Anisotropic two-photon Rabi model: which of two sectors lies lower

A doublet (σz = ±1, σ₊ = σ₋† = |↑⟩⟨↓|) couples to an untruncated oscillator a. In units of a's quantum,
H = a†a + σz + 0.3(a²σ₊ + a†²σ₋) + 0.4(a†²σ₊ + a²σ₋).
E₁ is the lowest energy among the states that H connects to |0,↓⟩ (no quanta), and E₂ the same for |1,↓⟩. Enclose E₂ − E₁.

Bounds are rounded outwards (lower ones down, upper ones up), and pivots are rounded down. Gaps come from the printed numbers.

First sector. a²σ₊ annihilates |0,↓⟩, and a†²σ₊ and a†²σ₋ alternately generate |0,↓⟩, |2,↑⟩, |4,↓⟩, |6,↑⟩, |8,↓⟩, …. In this chain d(n) = ⟨n|H|n⟩ and β(n) = ⟨n−1|H|n⟩², counting sites from 0.
|4j,↓⟩: d(2j) = 4j − 1, β(2j) = 0.09(4j)(4j−1).
|4j+2,↑⟩: d(2j+1) = (4j+2) + 1 = 4j + 3, β(2j+1) = 0.16(4j+2)(4j+1).
Thus d = −1, 3, 3, 7, 7, 11, 11, 15, … and β = 0, 0.32, 1.08, 4.8, 5.04, 14.4, 11.88, 29.12, ….

Second sector. a²σ₊ annihilates |1,↓⟩, and a†²σ₊ and a†²σ₋ alternately generate |1,↓⟩, |3,↑⟩, |5,↓⟩, |7,↑⟩, |9,↓⟩, ….
|4j+1,↓⟩: d(2j) = (4j+1) − 1 = 4j, β(2j) = 0.09(4j+1)(4j).
|4j+3,↑⟩: d(2j+1) = (4j+3) + 1 = 4j + 4, β(2j+1) = 0.16(4j+3)(4j+2).
Thus d = 0, 4, 4, 8, 8, 12, 12, 16, … and β = 0, 0.96, 1.8, 6.72, 6.48, 17.6, 14.04, 33.6, ….

In the first sector, ψ = (20, −3, 1) has Σψ² = 410 and Σdψ² = −400 + 27 + 3 = −370, and the links subtract 2(60√0.32 + 3√1.08) ≥ 74.11, so ⟨H⟩ ≤ (−370 − 74.11)/410 ≤ −1.083. For any weight q > 0, a link can lower the energy by at most qψ(n)² + (β/q)ψ(n−1)², by a completed square. So H ≥ diag R, with R(n) = d(n) − q(n) − β(n+1)/q(n+1) and q(0) = 0. In the second sector, q(2j) = 0.625(4j+1) and q(2j+1) = 0.625(4j+3) give, for n ≥ 1,
R(2j) = 4j − 0.625(4j+1) − 0.256(4j+2) = 0.476j − 1.137,
R(2j+1) = 4j + 4 − 0.625(4j+3) − 0.144(4j+4) = 0.924j + 1.549.
Beyond site 3, R(n) ≥ R(4) = −0.185 ≥ x = −0.26, so there the pivots of H − x, eliminated inwards by p(n) = d(n) − x − β(n+1)/p(n+1), are at least q(n). From q(4) = 5.625, rounding down:
p(3): 8.26 − 6.48/5.625 → 7.108
p(2): 4.26 − 6.72/7.108 → 3.314
p(1): 4.26 − 1.8/3.314 → 3.716
p(0): 0.26 − 0.96/3.716 → 0.001
All are positive, so E₂ ≥ −0.26 > −1.083 ≥ E₁.

Conversely, for E₂, ψ = (50, −13, 5, −2) has Σψ² = 2698 and Σdψ² = 676 + 100 + 32 = 808, and the links subtract 2(650√0.96 + 65√1.8 + 10√6.72) ≥ 1499.9, so ⟨H⟩ ≤ (808 − 1499.9)/2698 ≤ −0.256. For E₁, q(2j) = 0.625(4j) and q(2j+1) = 0.625(4j+2) give
R(2j) = 4j − 1 − 0.625(4j) − 0.256(4j+1) = 0.476j − 1.256,
R(2j+1) = 4j + 3 − 0.625(4j+2) − 0.144(4j+3) = 0.924j + 1.318.
Beyond site 3, R(n) ≥ R(4) = −0.304 ≥ x = −1.086, and from q(4) = 5:
p(3): 8.086 − 5.04/5 → 7.078
p(2): 4.086 − 4.8/7.078 → 3.407
p(1): 4.086 − 1.08/3.407 → 3.769
p(0): 0.086 − 0.32/3.769 → 0.001
Hence 0.823 ≤ E₂ − E₁ ≤ −0.256 + 1.086 = 0.83.

With more digits, and the two gaps' sum relative to the splitting of about 0.827:
last site kept | E₁ | E₂ | both gaps/splitting | decided | time
1 | [−1.0876, −1.0784] | [−0.67, −0.22] | 0.56 | yes | 6 ms
2 | [−1.0865, −1.0837] | [−0.267, −0.250] | 0.024 | yes | 7 ms
3 | [−1.08493, −1.08475] | [−0.2585, −0.2570] | 0.0020 | yes | 6 ms
4 | [−1.084902, −1.084857] | [−0.25839, −0.25792] | 6.2e-4 | yes | 7 ms
5 | [−1.0848796, −1.0848760] | [−0.258180, −0.258134] | 6.0e-5 | yes | 7 ms
So 0.826696 ≤ E₂ − E₁ ≤ 0.826746 from the last row, against 1 without the coupling. The last row's upper states have ⟨a†a⟩ ≈ 0.0532 and ⟨σz⟩ ≈ −0.956, against ⟨a†a⟩ ≈ 1.18 and ⟨σz⟩ ≈ −0.869 (uncertified).

With the couplings scaled by λ:
λ | E₂ − E₁
0.25 | [0.989, 0.990]
0.5 | [0.959, 0.960]
0.75 | [0.906, 0.907]
1 | [0.826, 0.827]
1.25 | [0.704, 0.705]